16 + 10 unequal charges on the sphere S⁴ with the Coulomb repulsion 1/r

26 classical particles lie on the unit sphere in ℝ⁵: 16 of kind A with charge q = 1 and 10 of kind B with charge q = 10. A pair at chord distance r has the energy qq′ times 1/r. Enclose the lowest total energy E₀.

Bounds are rounded outwards (lower ones down, upper ones up). Unless stated otherwise, gaps come from the printed bounds, and shares of the gap are rounded so that they add up.

With t = x·y = 1 − r²/2, two unit charges have f(t) = 1/(2 − 2t)^(1/2). The zonal polynomials of S⁴ are P₁ = t, P₂ = (5t² − 1)/4, P₃ = (7t³ − 3t)/4, P₄ = (21t⁴ − 14t² + 1)/8, … By the addition theorem, Σ_ij z_i z_j P_k(t_ij) ≥ 0 for any weights z.

First take z = q. Then any h = Σ c_k P_k ≤ f with c₁, c₂, … ≥ 0 gives E₀ ≥ [13456c₀ − 1016h(1)]/2, as Σq = 116 and Σq² = 1016. That is the Delsarte–Yudin problem for M = 1682/127 ≈ 13.244 equal particles. If their low multipoles vanished, a particle's partners would have Σ t^j = M⟨t^j⟩ − 1, with the uniform average ⟨t^j⟩, that is −1, 1.6488, −1, 0.1352, … The best h of degree m touches f at the nodes t of their Gauss or Radau rule, with weights w, and proves 508 Σ w f. The table uses the unrounded t and w.
m | t (w) | f(t) | lower bound
1 | −0.082 (12.24) | 0.6799 | 4228
2 | −1 (1.61), 0.058 (10.63) | 0.5000, 0.7284 | 4343.6
3 | −0.683 (3.2), 0.131 (9.05) | 0.5450, 0.7586 | 4371.2

A single h touches f at the same t for all pairs, whatever their charges. Instead give pairs of the kinds a and b their own h_ab = c_ab + Σ G_k[a, b] P_k ≤ f. If the matrices G_k are positive semidefinite, each multipole term T_k = ½ Σ_ij q_i q_j G_k[a_i, a_j] P_k(t_ij) is nonnegative, and E is a constant plus Σ_pairs qq′(f − h_ab) + Σ T_k. A certificate of degree 4, checked in interval arithmetic, is
h_AA = 0.77529 + 0.5182 P₁ + 0.3913 P₂ + 0.3104 P₃ + 0.162 P₄
h_AB = 0.7685 + 0.4512 P₁ + 0.2695 P₂ + 0.1219 P₃ + 0.0104 P₄
h_BB = 0.75332 + 0.3929 P₁ + 0.1857 P₂ + 0.0479 P₃ + 0.0007 P₄
The G_k pass an exact positivity test, with determinants 1.9×10⁻⁵, 3.4×10⁻⁵, 8.6×10⁻⁶, 5.2×10⁻⁶. The constant is qq′c_ab for each pair, less ½q² Σ_k G_k[a, a] for each particle:
E₀ ≥ 120 × 0.77529 + 1600 × 0.7685 + 4500 × 0.75332 − 8 × 1.3819 − 500 × 0.6272 = 4387.9196.

Semidefinite programs give the best certificates. The middle columns are the dual optimum's nearest shell with at least 0.05 partners, as t (partners), and are uncertified.
degree | A around A | A around B | B around B | lower bound | seconds
1 | 0.058 (15) | −0.021 (16) | −0.107 (9) | 4231 | 0.08
2 | 0.292 (13.99) | 0.162 (13.14) | 0.01 (8) | 4348.9 | 0.1
4 | 0.65 (6.3) | 0.327 (9.34) | 0.04 (7.51) | 4388.18 | 0.2
5 | 0.67 (5.21) | 0.345 (9.02) | 0.036 (7.55) | 4389.33 | 0.2
9 | 0.706 (2.45) | 0.37 (9.19) | 0.027 (7.59) | 4390.22 | 0.5
16 | 0.706 (2.45) | 0.37 (9.19) | 0.027 (7.59) | 4390.22 | 0.8

The best of 800 numerical descents has its nearest pairs in these ranges (up to four in a row).
pairs | t (partners) | energy of all such pairs
A around A | 0.59 (4), 0.19 (6), −0.22 (4), −0.63 (1) | 97.949
A around B | 0.43 to 0.41 (8), −0.43 (1.6), −0.49 (6.4) | 1201.779
B around B | 0.1 (1.6), 0.01 (4.8), −0.1 (1.6), −0.98 to −1 (1) | 3092.654
So 4390.22 ≤ E₀ ≤ 4392.39. Relative to the correlation energy (the 583.6 saved over random positions), the gap is 3.6% with a single h of degree 3, and with matrices 28% at degree 1, 7.5% at 2, 0.72% at 4, 0.52% at 5, 0.37% at 9 and 0.37% at 16.

From unrounded values, the last gap comes from f − h on BB pairs (31%), T₅ (23%), f − h on AB pairs (13%), T₆ (13%) and other terms, each no larger (20% in all). In the degree-16 certificate, the top eigenvectors of G₁, G₂, …, times the charges, weight a B 8.53, 6.45, 3.64, 0.69, −1.09, −1.81, 0.72 times as much as an A, against the charge ratio 10.